Bounding an observable with 2-RDM conditions: one C–C σ bond and two C–H σ bonds of azetidine with its C4–H11 bond stretched to 1.70 Å

Azetidine (C₃H₇N, SMILES C1CNC1, with its heavy atoms numbered from the left), with its C4–H11 bond stretched from 1.09 to 1.70 Å. Bond lengths in Å: C1–C4 1.53; C4–H10 1.10. We keep 6 electrons in 6 localized RHF/6-31G orbitals, and freeze the other 26. Filled in the mean field: 1 = σ(C1–C4), 2 = σ(C4–H10), 3 = σ(C4–H11). Empty: 4 = σ*(C1–C4), 5 = σ*(C4–H10), 6 = σ*(C4–H11).

H = Σ h_pq E_pq + ½ Σ (pq|rs)(E_pq E_rs − δ_qr E_ps), where E_pq = a_p†a_q + b_p†b_q, and a and b annihilate up and down electrons. Our bounds are for this finite model, defined by these rounded integrals, with h_pq = h_qp, (pq|rs) = (qp|rs) = (rs|pq) and all others zero. Repulsion integrals under 15 were replaced by their mean field. All energies are in millihartree.
h11 = −2858, h22 = −2877, h33 = −2307, h44 = −1967, h55 = −1974, h66 = −2095, h12 = −154, h13 = −73, h14 = 330, h15 = −53, h16 = −15, h23 = −92, h24 = 68, h25 = −319, h26 = −55, h34 = 10, h35 = −14, h36 = −422, h45 = −20, h46 = −26, h56 = 15
(11|11) = 682, (11|22) = 401, (11|33) = 342, (11|44) = 618, (11|55) = 406, (11|66) = 383, (22|22) = 697, (22|33) = 351, (22|44) = 406, (22|55) = 641, (22|66) = 391, (33|33) = 516, (33|44) = 339, (33|55) = 347, (33|66) = 507, (44|44) = 610, (44|55) = 410, (44|66) = 383, (55|55) = 638, (55|66) = 390, (66|66) = 539
(12|12) = 16, (13|13) = 15, (14|14) = 154, (15|15) = 18, (16|16) = 20, (23|23) = 17, (24|24) = 22, (25|25) = 158, (26|26) = 24, (34|34) = 15, (35|35) = 15, (36|36) = 160, (45|45) = 21, (46|46) = 21, (56|56) = 21
(11|12) = 18, (11|24) = −34, (11|25) = 92, (11|34) = −29, (11|35) = −15, (11|36) = 112, (11|56) = −29, (22|12) = 18, (22|14) = −100, (22|15) = 26, (22|16) = −16, (22|34) = 16, (22|35) = 31, (22|36) = 117, (22|46) = 31, (33|13) = 20, (33|14) = −73, (33|16) = 23, (33|23) = 26, (33|25) = 68, (33|26) = 28, (33|45) = 18, (44|24) = −25, (44|25) = 96, (44|34) = −22, (44|36) = 114, (44|56) = −23, (55|14) = −103, (55|15) = 19, (55|35) = 25, (55|36) = 118, (55|46) = 25, (66|13) = 17, (66|14) = −93, (66|16) = 18, (66|23) = 21, (66|25) = 91, (66|26) = 22, (66|36) = 15, (66|45) = 18
(12|24) = −15, (13|14) = −15, (13|16) = 16, (14|25) = −43, (14|36) = −45, (15|45) = −17, (16|46) = −18, (23|25) = 17, (23|26) = 19, (24|45) = 17, (25|36) = 44, (26|56) = 18, (34|46) = 15, (35|56) = 15

We want two-sided bounds on A = n4 + n5 + n6, the number of electrons excited into σ*(C1–C4), σ*(C4–H10) and σ*(C4–H11), in the lowest singlet. Which conditions matter for it? The variational 2-RDM (two-electron reduced density matrix) lower bound, or bootstrap, is a semidefinite program. Its unknowns are the one- and two-body moments (expectation values), and it minimizes ⟨H⟩ under conditions that the true state meets. The moments that it finds, the minimizer, need not be those of any state. They can be taken real, and averaged over spin rotations. We start with the sum rules ⟨N⟩ = 6, ⟨E_pq N⟩ = 6⟨E_pq⟩ and ⟨S²⟩ = 0, and with ⟨O†O⟩ ≥ 0 for every O that removes two electrons (the P condition), adds two (Q) or moves one (G). To bound A, we minimize ⟨A⟩ or ⟨−A⟩ instead, with the ceiling ⟨H⟩ ≤ −9978.08, which is just above the energy of multireference CISD (up to two electrons moved from 222000 or 220002). We build several such CI states with the help of the exact eigenvector, and pick one with a small error. At each step we try further conditions, going on to larger ones, up to a limit, if none gains much. We shortlist them by their results, and from that list keep the cheapest that narrows the range at least two thirds as much as the best. Tables also give the gain in the energy bound.

For orbital 1, say, α1 = a1†a1, β1 = b1†b1, α1′ = 1 − α1, n1 = E11, m1 = 2 − n1, S1 is its spin, and z1 projects on zero occupation. A configuration lists the number of electrons in each orbital. We compare with a trial state, here the lowest singlet eigenvector, at −9978.546. Its main configurations, with their weights rounded down, are 222000 94.2%, 220002 3.7%, 202020 0.71%, 022200 0.71%, 121101 0.14%, 211011 0.13%. Numbers are computed in floating point unless they are called proved. Proved bounds are rounded outwards. Unproved energies and gains can be off by 1 in their last digit, as we round them so that they add up. Working uses the printed numbers, an expectation value given without working uses the unrounded moments, and a 0 may be a small number rounded.

The trial state has ⟨A⟩ = 0.1164. Adding λA to H, made Hermitian, would change its energy by λ⟨A⟩ − ½χλ² to second order, with χ = 0.454 per hartree. So actual states with a small extra energy g can shift ⟨A⟩ by about √(2χg). P, Q and G bound the energy by −9981.689, which is g = 3.609 below the ceiling, and that suggests a range of ±0.0572. Diagonalizing H + λA for all λ shows that actual singlet states within that g shift it by −0.0497 and +0.0650 at most.

Step 1. The range is 0.0716 to 0.1887, a width of 0.1171. We always look at the end that is further from the trial state's value. Here that is the upper end, the minimizer of ⟨−A⟩. We show a few of the moments, rounded, in units of 10⁻⁴. We mostly pick ones that differ a lot from the trial state's, or that A or a test below depends on.
moment | meaning | trial state | minimizer
m3 | holes in σ(C4–H11) | 796 | 1352
n4 | electrons in σ*(C1–C4) | 183 | 263
n5 | electrons in σ*(C4–H10) | 181 | 263
n6 | electrons in σ*(C4–H11) | 800 | 1360
m2n5 | holes in σ(C4–H10) times electrons in σ*(C4–H10) | 331 | 498
m3n6 | holes in σ(C4–H11) times electrons in σ*(C4–H11) | 1557 | 2665
E63² | a pair from σ(C4–H11) to σ*(C4–H11) | −3815 | −4905
Against the trial state, the minimizer changes the terms of H that move no electrons by +35.11. Among the others, it saves most on moving a pair from σ(C4–H11) to σ*(C4–H11) (−17.44), then a pair from σ(C4–H10) to σ*(C4–H10) (−5.27).
With K = n4 + n5 + n6 electrons excited, ⟨K(K − 1)⟩/⟨K⟩ would be 1 for double excitations alone. It is 1.06 in the trial state and 1.45 in the minimizer, whose excitations come in larger bunches.

To find the numbered tests, we scan thousands of simple inequalities at the minimizer, and pick a few that it breaks, favouring short ones with a large estimated gain.

Erdahl's T2 condition is ⟨O†O + OO†⟩ ≥ 0 for any sum O of products of a creator followed by two annihilators. The three-body terms cancel.
(1) This tests the amplitude for moving a pair from σ(C4–H10) to σ(C4–H11) with the T2 operators u = E23a6, v = E23a1 and w = E32a6, writing (u,v) for ⟨u†v + vu†⟩.
(u,u) = ⟨m3 − ½ m2m3 + ½ m2n6 − ½ m3n6 − 2 S2·S3⟩ = 1352 − ½(180) + ½(191) − ½(2665) − 2(6) = 13
(v,v) = ⟨m2 − ½ m1m2 + ½ m1m3 − ½ m2m3 − 2 S2·S3⟩ = 273 − ½(121) + ½(172) − ½(180) − 2(6) = 196.5
(w,w) = ⟨m2 − ½ m2m3 − ½ m2n6 + ½ m3n6 − 2 S2·S3⟩ = 273 − ½(180) − ½(191) + ½(2665) − 2(6) = 1408
(u,v) = ⟨½ E61m2 − ½ E61m3⟩ = ½(−126) − ½(27) = −76.5
(u,w) = ⟨E32²⟩ = 206
(v,w) = 0
For O = 7u + 2v − w, (O,O) = 49(13) + 4(196.5) + 1408 + 28(−76.5) − 14(206) − 4(0) = −2195, which is impossible. The trial state gives 1926.

T1 is like T2, but for products of three annihilators.
(2) This tests the amplitude for moving a pair from σ(C4–H10) to σ(C4–H11) with the T1 operators u = a2b2a5, v = a1b1a5 and w = a3b3a5.
(u,u) = ⟨α2β2α5 + α2′β2′α5′⟩ = ⟨½ n5 + z2 − ½ m2n5⟩ = ½(263) + 124 − ½(498) = 6.5
(v,v) = ⟨α1β1α5 + α1′β1′α5′⟩ = ⟨½ n5 + z1 − ½ m1n5⟩ = ½(263) + 116 − ½(138) = 178.5
(w,w) = ⟨α3β3α5 + α3′β3′α5′⟩ = ⟨½ n5 + z3 − ½ m3n5⟩ = ½(263) + 659 − ½(177) = 702
(u,v) = ⟨a2†b2†b1a1⟩ = ⟨½ E21²⟩ = ½(96) = 48
(u,w) = ⟨a3†b3†b2a2⟩ = ⟨½ E32²⟩ = ½(206) = 103
(v,w) = ⟨a3†b3†b1a1⟩ = ⟨½ E31²⟩ = ½(181) = 90.5
For O = 12u − 2v − w, (O,O) = 144(6.5) + 4(178.5) + 702 − 48(48) − 24(103) + 4(90.5) = −2062, which is impossible. The trial state gives 332.

Braces limit O to some orbitals. Three sets in braces give the orbitals for each of O's three factors. Doublet or quartet limits O to that spin. We can ask that a few orbitals have a positive reduced density matrix, with only the electron numbers and spins that the other orbitals can complete. Its higher moments are new unknowns, shared with any other condition on those orbitals. The Brillouin conditions are ⟨[H, E_pq]⟩ = 0, which holds in any eigenstate.
A condition's cost is its number of Lagrange multipliers: one for an equation or inequality, and r(r + 1)/2 for each spin block with r rows, which makes 2034 for P, Q and G.
To search for good orbitals for a type of condition, we estimate the gains of many choices for the end that we look at, solve with up to three of the most promising, and list the best for that end. Other candidates may just take the orbitals of a numbered test. In all we solve with 16 conditions, and list 8.
condition | cost | energy gain | least ⟨A⟩ | greatest ⟨A⟩ | width
(1) alone | 1 | 0.082 | 0.0719 | 0.1879 | 0.1160
(2) with any coefficients | 6 | 0.354 | 0.0740 | 0.1858 | 0.1118
(1) with any coefficients | 6 | 0.083 | 0.0719 | 0.1878 | 0.1159
Brillouin conditions | 15 | 0.000 | 0.0716 | 0.1886 | 0.1170
T1 on {2,5,6} | 37 | 0.178 | 0.0728 | 0.1871 | 0.1143
quartet T1 on {1,2,3,4,6} | 55 | 0.383 | 0.0732 | 0.1837 | 0.1105
density matrix of {2,3,5} | 105 | 0.356 | 0.0737 | 0.1852 | 0.1115
doublet T1 on {3,5,6}{3,5,6}{2,3,4,5} | 351 | 0.633 | 0.0751 | 0.1815 | 0.1064
The Brillouin conditions close 0% of the energy gap, and under 1% of the range. We keep doublet T1 on {3,5,6}{3,5,6}{2,3,4,5}.

Step 2. We look at the upper end, the minimizer of ⟨−A⟩.
moment | meaning | trial state | minimizer
n4 | electrons in σ*(C1–C4) | 183 | 256
n5 | electrons in σ*(C4–H10) | 181 | 250
n6 | electrons in σ*(C4–H11) | 800 | 1309
m1n4 | holes in σ(C1–C4) times electrons in σ*(C1–C4) | 331 | 471
E63² | a pair from σ(C4–H11) to σ*(C4–H11) | −3815 | −4816
⟨K(K − 1)⟩/⟨K⟩ is 1.34, against 1.06 in the trial state.

(3) This tests the amplitude for moving a pair from σ*(C1–C4) to σ*(C4–H10) with the T2 operators u = E54a1, v = E24a1 and w = E45a1.
(u,u) = ⟨n4 − ½ m1n4 + ½ m1n5 − ½ n4n5 − 2 S4·S5⟩ = 256 − ½(471) + ½(105) − ½(101) − 2(3) = 16.5
(v,v) = ⟨m1 − ½ m1m2 − ½ m1n4 + ½ m2n4 − 2 S2·S4⟩ = 258 − ½(99) − ½(471) + ½(103) − 2(−2) = 28.5
(w,w) = ⟨n5 + ½ m1n4 − ½ m1n5 − ½ n4n5 − 2 S4·S5⟩ = 250 + ½(471) − ½(105) − ½(101) − 2(3) = 376.5
(u,v) = ⟨½ E52m1 + E42E54⟩ = ½(4) + (−25) = −23
(u,w) = ⟨E54²⟩ = 87
(v,w) = ⟨E42E45⟩ = −1
For O = 5u + 3v − w, (O,O) = 25(16.5) + 9(28.5) + 376.5 + 30(−23) − 10(87) − 6(−1) = −508.5, which is impossible. The trial state gives 674.

(4) This tests the amplitude for moving a pair from σ(C1–C4) to σ(C4–H10) with the T2 operators u = b2†a1a4, v = b1†a2a4 and w = b2†a1a3.
(u,u) = ⟨α1β2′α4 + α1′β2α4′⟩ = ⟨½ m1 − ¼ m1m2 − ¼ m1n4 + ¼ m2n4 + ⅓ S1·S2 + ⅓ S1·S4 + ⅓ S2·S4⟩ = 5
(v,v) = ⟨β1′α2α4 + β1α2′α4′⟩ = ⟨½ m2 − ¼ m1m2 + ¼ m1n4 − ¼ m2n4 + ⅓ S1·S2 + ⅓ S1·S4 + ⅓ S2·S4⟩ = 190
(w,w) = ⟨α1β2′α3 + α1′β2α3′⟩ = ⟨½ m2 − ¼ m1m2 + ¼ m1m3 − ¼ m2m3 + ⅓ S1·S2 + ⅓ S1·S3 + ⅓ S2·S3⟩ = 125
(u,v) = ⟨−a2†b2†b1a1⟩ = ⟨−½ E21²⟩ = −46
(u,w) = ⟨−a4†a3α1′ + a4†a3β2′⟩ = ⟨−⅙ E43m1 + ⅓ E43m2 − ⅙ E41E13 − ⅙ E42E23⟩ = 34
(v,w) = 0
For O = 5u + v − w, (O,O) = 25(5) + 190 + 125 + 10(−46) − 10(34) − 2(0) = −360, which is impossible. The trial state gives 153.

We solve with 23 conditions, and list 10. From a long list like this one we also drop some at random, but never the best of all for that end.
condition | cost | energy gain | least ⟨A⟩ | greatest ⟨A⟩ | width
(4) alone | 1 | 0.159 | 0.0762 | 0.1798 | 0.1036
(3) alone | 1 | 0.019 | 0.0752 | 0.1813 | 0.1061
(4) with any coefficients | 6 | 0.175 | 0.0764 | 0.1797 | 0.1033
Brillouin conditions | 15 | 0.002 | 0.0751 | 0.1814 | 0.1063
T2 on {2,4,5}†{1}{4,5} | 99 | 0.086 | 0.0758 | 0.1807 | 0.1049
density matrices of {1,2,4}, {1,2,5}, {1,3,4} and {1,3,6} | 420 | 0.701 | 0.0800 | 0.1734 | 0.0934
T2 on {1,2,3,5}†{1,3}{1,4} | 484 | 0.210 | 0.0765 | 0.1792 | 0.1027
T1 on {1,3}{4,6}{1,2,4,5,6} | 543 | 0.584 | 0.0785 | 0.1736 | 0.0951
T1 on {1,2,4,5,6} | 875 | 0.975 | 0.0815 | 0.1686 | 0.0871
quartet T2 on {1,2,3,5,6}†{1,3,4,6}{2,3,4,6} | 1275 | 1.093 | 0.0824 | 0.1667 | 0.0843
We keep T1 on {1,2,4,5,6}.

Step 3. We look at the upper end, the minimizer of ⟨−A⟩.
moment | meaning | trial state | minimizer
n4 | electrons in σ*(C1–C4) | 183 | 237
n5 | electrons in σ*(C4–H10) | 181 | 233
n6 | electrons in σ*(C4–H11) | 800 | 1215
m3n6 | holes in σ(C4–H11) times electrons in σ*(C4–H11) | 1557 | 2377
E63² | a pair from σ(C4–H11) to σ*(C4–H11) | −3815 | −4661
⟨K(K − 1)⟩/⟨K⟩ is 1.27, against 1.06 in the trial state.

(5) This tests the amplitude for moving an electron from σ(C4–H11) to σ*(C1–C4) with the T2 operators u = b2†a1a4, v = b2†a3a6 and w = b2†a1a3.
(u,u) = ⟨α1β2′α4 + α1′β2α4′⟩ = ⟨½ m1 − ¼ m1m2 − ¼ m1n4 + ¼ m2n4 + ⅓ S1·S2 + ⅓ S1·S4 + ⅓ S2·S4⟩ = 4
(v,v) = ⟨β2′α3α6 + β2α3′α6′⟩ = ⟨½ m3 − ¼ m2m3 + ¼ m2n6 − ¼ m3n6 + ⅓ S2·S3 + ⅓ S2·S6 + ⅓ S3·S6⟩ = 7
(w,w) = ⟨α1β2′α3 + α1′β2α3′⟩ = ⟨½ m2 − ¼ m1m2 + ¼ m1m3 − ¼ m2m3 + ⅓ S1·S2 + ⅓ S1·S3 + ⅓ S2·S3⟩ = 106
(u,v) = ⟨a3†a6†a4a1⟩ = ⟨⅙ E31E64 − ⅙ E61E34⟩ = −2
(u,w) = ⟨−a4†a3α1′ + a4†a3β2′⟩ = ⟨−⅙ E43m1 + ⅓ E43m2 − ⅙ E41E13 − ⅙ E42E23⟩ = 29
(v,w) = ⟨−a6†a1β2′ + a6†a1α3′⟩ = ⟨−⅓ E61m2 + ⅙ E61m3 + ⅙ E62E21 + ⅙ E63E31⟩ = 17
For O = 4u + 2v − w, (O,O) = 16(4) + 4(7) + 106 + 16(−2) − 8(29) − 4(17) = −134, which is impossible. The trial state gives 117.

T2′ extends T2 by letting each of its two squares add its own single annihilators, on any of the same orbitals, to O.
We solve with 26 conditions, and list 10.
condition | cost | energy gain | least ⟨A⟩ | greatest ⟨A⟩ | width
(5) with any coefficients | 6 | 0.055 | 0.0818 | 0.1678 | 0.0860
Brillouin conditions | 15 | 0.016 | 0.0816 | 0.1682 | 0.0866
T2 on {2}†{1,3}{3,4,6} | 81 | 0.069 | 0.0819 | 0.1674 | 0.0855
density matrix of {1,2,3,4} | 860 | 0.345 | 0.0839 | 0.1627 | 0.0788
T1 on {1,2,3,5,6} | 875 | 0.316 | 0.0837 | 0.1633 | 0.0796
density matrices of {1,2,3,4} and {1,3,4,5} | 1720 | 0.475 | 0.0851 | 0.1607 | 0.0756
T2′ on {1,2,3,4,5,6}†{1,4}{1,3,4} | 2001 | 0.199 | 0.0827 | 0.1651 | 0.0824
all of T1 | 2695 | 0.795 | 0.0876 | 0.1542 | 0.0666
quartet T2 | 4095 | 0.761 | 0.0873 | 0.1550 | 0.0677
T2′ on {1,2,3,4,5,6}†{1,3,4}{1,3,6} | 5322 | 0.441 | 0.0846 | 0.1611 | 0.0765
We keep all of T1.

Step 4. We look at the upper end, the minimizer of ⟨−A⟩.
moment | meaning | trial state | minimizer
m3 | holes in σ(C4–H11) | 796 | 1101
n4 | electrons in σ*(C1–C4) | 183 | 218
n5 | electrons in σ*(C4–H10) | 181 | 216
n6 | electrons in σ*(C4–H11) | 800 | 1108
E63² | a pair from σ(C4–H11) to σ*(C4–H11) | −3815 | −4470

A triangle inequality says that the probabilities of an occupation pattern on three spin orbitals and of its opposite have a nonnegative sum. The stability condition is ⟨[O†, [H, O]]⟩ ≥ 0 for every combination O of the E_pq, which keeps N and S and so can't lower the energy.
We solve with 16 conditions, and list 9.
condition | cost | energy gain | least ⟨A⟩ | greatest ⟨A⟩ | width
Brillouin conditions | 15 | 0.000 | 0.0876 | 0.1542 | 0.0666
T2 on {1,2} | 39 | 0.000 | 0.0876 | 0.1542 | 0.0666
all triangle inequalities | 440 | 0.000 | 0.0876 | 0.1542 | 0.0666
stability condition | 666 | 0.000 | 0.0876 | 0.1542 | 0.0666
T2′ on {1,2,3,5,6}†{1,5}{2,5} | 1155 | 0.006 | 0.0877 | 0.1542 | 0.0665
quartet T2 on {1,2,3,4,6} | 1275 | 0.031 | 0.0880 | 0.1539 | 0.0659
T2 on {1,2,3,5} | 2380 | 0.005 | 0.0877 | 0.1542 | 0.0665
T2′ on {1,3,4,5,6}†{3,6}{3,4,5,6} | 2810 | 0.007 | 0.0877 | 0.1542 | 0.0665
T2′ on {1,3,4,5,6}†{1,3,6}{1,2,3,4,6} | 7938 | 0.261 | 0.0900 | 0.1490 | 0.0590
We keep T2′ on {1,3,4,5,6}†{1,3,6}{1,2,3,4,6}.

In one more step we solve with 10 conditions, but the one that we would keep narrows the range by only 3%. We stop without it.

For comparison, we add whole conditions to P, Q and G in place of ours.
condition | cost | energy gap | width | width with the Brillouin conditions too
all of T1 | 2695 | 0.740 | 0.0666 | 0.0666
all of T2′ | 30201 | 0.071 | 0.0443 | 0.0442

For the conditions that we kept, the Lagrange multipliers write A and −A as constants plus terms with nonnegative expectation values (sum-of-squares certificates, too long to print). Rounding them and the trial state, checking in exact arithmetic and rounding the result outwards proves 0.0900 ≤ ⟨A⟩ ≤ 0.1490.